Sturmian bounds for HeH₁₂¹³⁺ as a capped hexagonal prism

Nuclei 1–6 (charge 1) are at height z = 0.25, 0.5 from the z axis, at azimuths 0°, 60°, …, 300°; nuclei 7–12 (charge 1) are at height z = −0.25, 0.5 from the z axis, at azimuths 0°, 60°, …, 300°; nucleus 13 (charge 2) is at (0,0,0.75). They are held fixed. An electron in ℝ³, at distances r₁, …, r₁₃ from them, has H = −½Δ − 1/r₁ − … − 1/r₁₂ − 2/r₁₃ in atomic units. We enclose its ground energy E.

Bounds are rounded outwards (lower ones down, upper ones up), and the ratios Mv/v up for E's lower bound and down for its upper one. Gaps and percentages of −E come from the printed bounds.

The point group C₆v makes the sites within {1–6} and {7–12} equivalent. The table gives the distances Rᵢⱼ, the potential of the other charges Zⱼ, and ⟨H⟩ (rounded up) in each nucleus's own 1s orbital. Distances, overlaps and matrices are shown rounded, but used unrounded.
site | to 1–6 | to 7–12 | to 13 | Σ Zⱼ/Rᵢⱼ | 1s energy
1 | 0.5 (×2), 0.866 (×2), 1 | 0.5, 0.707 (×2), 1 (×2), 1.12 | 0.707 | 17.9 | −10.9
7 | 0.5, 0.707 (×2), 1 (×2), 1.12 | 0.5 (×2), 0.866 (×2), 1 | 1.12 | 16.8 | −10.6
13 | 0.707 (×6) | 1.12 (×6) | – | 13.9 | −14.4
Site 13 gives E ≤ −14.4, and merging all 14 units of charge gives E ≥ −98.

In the inner product of −½Δ + k²/2, k/rᵢ = Σₙ Pᵢₙ/n, where Pᵢₙ projects on the n² Sturmians of shell n about site i (hydrogen orbitals, all with exponent k). So H ≥ −k²/2 exactly when K = Σ ZᵢPᵢₙ/n is at most k (Birman–Schwinger). Past shell N, replacing 1/n by 1/(N+1) raises K and gives a lower bound on E, while replacing it by 0 gives an upper bound. As Σₙ Pᵢₙ = 1, either leaves a finite matrix.

For N = 1, K ≤ 7 + ½Σ ZᵢPᵢ₁, and that sum's nonzero eigenvalues are those of Mᵢⱼ = S(Rᵢⱼ)Zⱼ, with the overlap S(R) = (1+kR)e^(−kR). For a positive v, the top one lies between the least and greatest (Mv)ᵢ/vᵢ (Collatz–Wielandt). At k = 8.1, S(0.5) = 0.088, S(0.707) = 0.022, S(0.866) = 0.0072, S(1) = 0.0028 and S(1.12) = 0.0012. Here are M, with its columns summed over equivalent sites, and a v:
M | 1–6 | 7–12 | 13 | v | Mv/v
1 | 1.193 | 0.138 | 0.044 | 1 | 1.376
7 | 0.138 | 1.193 | 0.002 | 1 | 1.334
13 | 0.131 | 0.007 | 2 | 1 | 2.139
So K ≤ 7 + 2.139/2 ≤ 8.1, and E ≥ −32.805.
For the upper bound, K ≥ Σ ZᵢPᵢ₁. At k = 3.8, S(0.5) = 0.434, S(0.707) = 0.251, S(0.866) = 0.160, S(1) = 0.107 and S(1.12) = 0.075. Here are M, with its columns summed over equivalent sites, and a v:
M | 1–6 | 7–12 | 13 | v | Mv/v
1 | 2.294 | 1.226 | 0.502 | 6 | 3.817
7 | 1.226 | 2.294 | 0.150 | 5 | 3.944
13 | 1.506 | 0.450 | 2 | 6 | 3.881
So K reaches 3.817 ≥ 3.8, and E ≤ −7.22.

More shells, with k tuned, give these bounds in interval arithmetic. Only functions invariant under C₆v are needed, as the ground state is positive.
N | functions | tail 14/(N+1) | lower | upper | gap/(−E) | time
1 | 3 | 7 | −32.1 | −7.3 | 131% | 30 ms
2 | 11 | 14/3 | −20.5 | −12.9 | 40% | 20 ms
3 | 26 | 7/2 | −19.2 | −17.0 | 12% | 20 ms
4 | 50 | 14/5 | −19.03 | −18.69 | 1.8% | 30 ms
6 | 133 | 2 | −18.993 | −18.950 | 0.23% | 40 ms
8 | 279 | 14/9 | −18.985 | −18.968 | 0.090% | 80 ms
12 | 827 | 14/13 | −18.9806 | −18.9749 | 0.030% | 0.7 s
16 | 1833 | 14/17 | −18.9795 | −18.9769 | 0.014% | 3.5 s
From N = 8 to 16 the gap falls like N^−2.7. The upper bound passes site 13's −14.4 by N = 3. An uncertified Ritz calculation in 604 Gaussians gives −18.9782.

A cut only misprices the weight beyond it. Here, uncertified, are the N = 16 trial state's weights ⟨Pᵢₙ⟩ in percent, the Gaussians' ⟨1/rᵢ⟩ = −∂E/∂Zᵢ, and the same derivative of the N = 2 lower bound.
site | n=1 | 2 | 3 | 4 | 5 | n>5 | ⟨1/rᵢ⟩ | at N=2
1 | 13.8 | 36.5 | 35.2 | 12.1 | 1.5 | 0.9 | 1.74 | 2.09
7 | 8.5 | 28.4 | 37.8 | 20.4 | 3.7 | 1.2 | 1.52 | 1.88
13 | 10.3 | 27.4 | 37.7 | 20.6 | 3.1 | 0.9 | 1.56 | 2.44
So ⟨−½Δ⟩ ≈ −18.98 + 6×1.74 + 6×1.52 + 2×1.56 ≈ 3.7. Cutting only some sites from 12 shells to 2 drops the lower bound from −18.99 to −19.68 for {7–12} (3.6% of −E), −19.34 for {1–6} (1.8%) and −19.18 for {13} (1.0%).

Changing the charge of {13}, at N = 12:
charge | E
0.5 | [−16.8628, −16.8586]
1 | [−17.5287, −17.5244]
1.5 | [−18.2302, −18.2254]
2 | [−18.9806, −18.9749]
2.5 | [−19.8032, −19.7946]
3 | [−20.738, −20.721]
E is concave in it, with slope −⟨1/r₁₃⟩. So the chords from 2 to 1.5 and 2.5 prove 1.4 ≤ ⟨1/r₁₃⟩ ≤ 1.66.